The order of the levels of a string-breaking potential for strangeonium

In the continuum in three dimensions, H = −2∇² + V(r), in GeV and GeV⁻¹, for two quarks of mass 0.5, with V(r) = −0.5/r + 4(1 − e^(−0.05r)). A level's label starts with its number of radial nodes plus one. In what order do the lowest levels come, and how short a proof does each step have?

Bounds are rounded outwards (lower ones down, upper ones up), and each staircase's heights away from the curve that it bounds, sometimes with an extra margin. Gaps between levels come from the printed numbers.

At a fixed energy ε, w = √r times the radial function obeys w″ = Qw in the variable ln r, with Q = (ℓ + ½)² + 0.5r²(V − ε). By Sturm's theorem its zeros count the sector's levels below ε, and raising Q can only remove zeros. So a staircase above Q can prove that one level is below ε, and a staircase below Q that the next is above. The table lists consecutive levels from a validated integration, with the running number of states, not counting spin. It then gives the gap to the next level, between the middles of their intervals and relative to the lower one's binding energy below V(∞) = 4, a separating ε, and the fewest steps found for the two staircases, with at most 60 each and round radii.

level | E between | states | gap | ε | steps
1s | 0.745 and 0.746 | 1 | 14% | 1 | 6 + 3
1p | 1.207 and 1.208 | 4 | 8.2% | 1.28 | 13 + 9
2s | 1.435 and 1.436 | 5 | 4.4% | 1.51 | 24 + 13
1d | 1.548 and 1.549 | 10 | 7.7% | 1.64 | 9 + 12
2p | 1.7372 and 1.7373 | 13 | 4.2% | 1.8 | 23 + 13
1f | 1.8325 and 1.8326 | 20 | 3.9% | 1.86 | 22 + 42
3s | 1.9160 and 1.9161 | 21 | 3.6% | – | none found
2d | 1.9912 and 1.9913 | 26 | 4.4% | 2.04 | 25 + 9
1g | 2.0791 and 2.0792 | 35 | – | – | –

Three of these pairs of staircases are written out below. On a step of height ±k², let a be k times its length in ln r. Then y = w′/w becomes k(y + k tanh a)/(k + y tanh a) for +k², and k(y − k tan a)/(k + y tan a) for −k². A finite first step starts w at y = k, and the last step adds a zero if it's entered with y < −k. A wall is an infinitely high step, which starts w at zero or ends the count. Each row gives the radius where a step ends, its height (proved in interval arithmetic), a, the new y and the zeros so far. The proof itself uses unrounded a and y.

For 1p < 1.28, Q = 2.25 − 0.25r + 1.36r² − 2r²e^(−0.05r), and a staircase above Q must give at least one zero:
r | height | a | y | zeros
1.45 | 2.26 | – | 1.503 | 0
2.1 | 0.84 | 0.3395 | 1.174 | 0
2.65 | −0.21 | 0.1066 | 0.8827 | 0
3.2 | −1.16 | 0.2031 | 0.5654 | 0
3.7 | −2.07 | 0.2089 | 0.2404 | 0
4.3 | −2.81 | 0.2519 | −0.1843 | 0
6.1 | −3.5 | 0.6542 | −1.751 | 0
6.8 | −2.38 | 0.1676 | −2.490 | 0
7.6 | −0.09 | 0.03337 | −3.459 | 0
8.6 | 4.47 | 0.2613 | −5.015 | 0
10 | 14.45 | 0.5733 | −9.615 | 0
14 | 70.65 | 2.828 | 9.329 | 1
∞ | wall | – | – | 1

For 2s > 1.28, Q = 0.25 − 0.25r + 1.36r² − 2r²e^(−0.05r), and a staircase below Q must give at most one zero:
r | height | a | y | zeros
0.28 | 0.13 | – | 0.3606 | 0
0.6 | −0.11 | 0.2528 | 0.2146 | 0
0.94 | −0.47 | 0.3078 | −0.003011 | 0
1.35 | −1.02 | 0.3656 | −0.3901 | 0
1.85 | −1.8 | 0.4227 | −1.143 | 0
2.5 | −2.91 | 0.5136 | −3.385 | 0
7.9 | −5.98 | 2.814 | −1.736 | 1
9.8 | −0.94 | 0.2090 | −3.129 | 1
∞ | 10.74 | – | k ≈ 3.277 | 1

For 1d < 1.64, Q = 6.25 − 0.25r + 1.18r² − 2r²e^(−0.05r), and a staircase above Q must give at least one zero:
r | height | a | y | zeros
2.8 | 6.26 | – | 2.502 | 0
3.9 | 1.17 | 0.3584 | 1.601 | 0
4.8 | −1.8 | 0.2786 | 0.9074 | 0
5.7 | −4.01 | 0.3441 | 0.1632 | 0
8.2 | −5.7 | 0.8682 | −2.458 | 0
9.6 | −1.45 | 0.1898 | −4.425 | 0
11.5 | 10.6 | 0.5879 | −9.597 | 0
15.5 | 64.51 | 2.397 | 9.683 | 1
∞ | wall | – | – | 1

For 2p > 1.64, Q = 2.25 − 0.25r + 1.18r² − 2r²e^(−0.05r), and a staircase below Q must give at most one zero:
r | height | a | y | zeros
1.15 | 1 | – | 1.000 | 0
1.75 | −0.2 | 0.1878 | 0.6422 | 0
2.2 | −1.3 | 0.2609 | 0.2936 | 0
2.6 | −2.3 | 0.2534 | −0.09433 | 0
3 | −3.4 | 0.2639 | −0.6008 | 0
3.5 | −4.8 | 0.3377 | −1.516 | 0
4.2 | −6.6 | 0.4684 | −4.015 | 0
8.9 | −10.8 | 2.468 | −0.7045 | 1
10 | −8.1 | 0.3317 | −1.842 | 1
11.5 | −3.6 | 0.2652 | −3.201 | 1
13.5 | 6.5 | 0.4088 | −4.308 | 1
∞ | 28.3 | – | k ≈ 5.320 | 1

For 2d < 2.04, Q = 6.25 − 0.25r + 0.98r² − 2r²e^(−0.05r), and a staircase above Q must give at least two zeros:
r | height | a | y | zeros
1.8 | 6.3 | – | 2.510 | 0
2.35 | 3.1 | 0.4694 | 2.020 | 0
2.75 | 1.3 | 0.1792 | 1.691 | 0
3.1 | −0.2 | 0.05358 | 1.386 | 0
3.4 | −1.5 | 0.1131 | 1.105 | 0
3.7 | −2.7 | 0.1389 | 0.7998 | 0
4 | −4 | 0.1559 | 0.4567 | 0
4.3 | −5.2 | 0.1649 | 0.07468 | 0
4.7 | −6.5 | 0.2268 | −0.5102 | 0
5 | −8.2 | 0.1772 | −1.057 | 0
5.4 | −9.4 | 0.2360 | −1.956 | 0
5.9 | −11 | 0.2937 | −3.601 | 0
8 | −12.9 | 1.094 | 11.23 | 1
10.5 | −18.7 | 1.176 | 0.1180 | 1
11 | −17.5 | 0.1946 | −0.7026 | 1
11.5 | −15.8 | 0.1767 | −1.458 | 1
12 | −13.6 | 0.1570 | −2.178 | 1
12.5 | −11 | 0.1354 | −2.889 | 1
13 | −7.8 | 0.1095 | −3.606 | 1
13.5 | −4.1 | 0.07642 | −4.355 | 1
14.5 | 5.1 | 0.1614 | −5.775 | 1
15.5 | 16.5 | 0.2709 | −7.533 | 1
17 | 38.2 | 0.5709 | −11.71 | 1
20.5 | 111.5 | 1.977 | 23.06 | 2
∞ | wall | – | – | 2

For 1g > 2.04, Q = 20.25 − 0.25r + 0.98r² − 2r²e^(−0.05r), and a staircase below Q must give no zeros:
r | height | a | y | zeros
4.8 | 5.38 | – | 2.319 | 0
5.8 | 1.42 | 0.2255 | 1.805 | 0
6.7 | −1.66 | 0.1859 | 1.237 | 0
7.6 | −4.05 | 0.2537 | 0.6168 | 0
11 | −5.98 | 0.9042 | −1.887 | 0
12 | −3.55 | 0.1639 | −2.635 | 0
13.5 | 0.31 | 0.06558 | −3.765 | 0
15.5 | 9.89 | 0.4345 | −4.857 | 0
∞ | 30.45 | – | k ≈ 5.518 | 0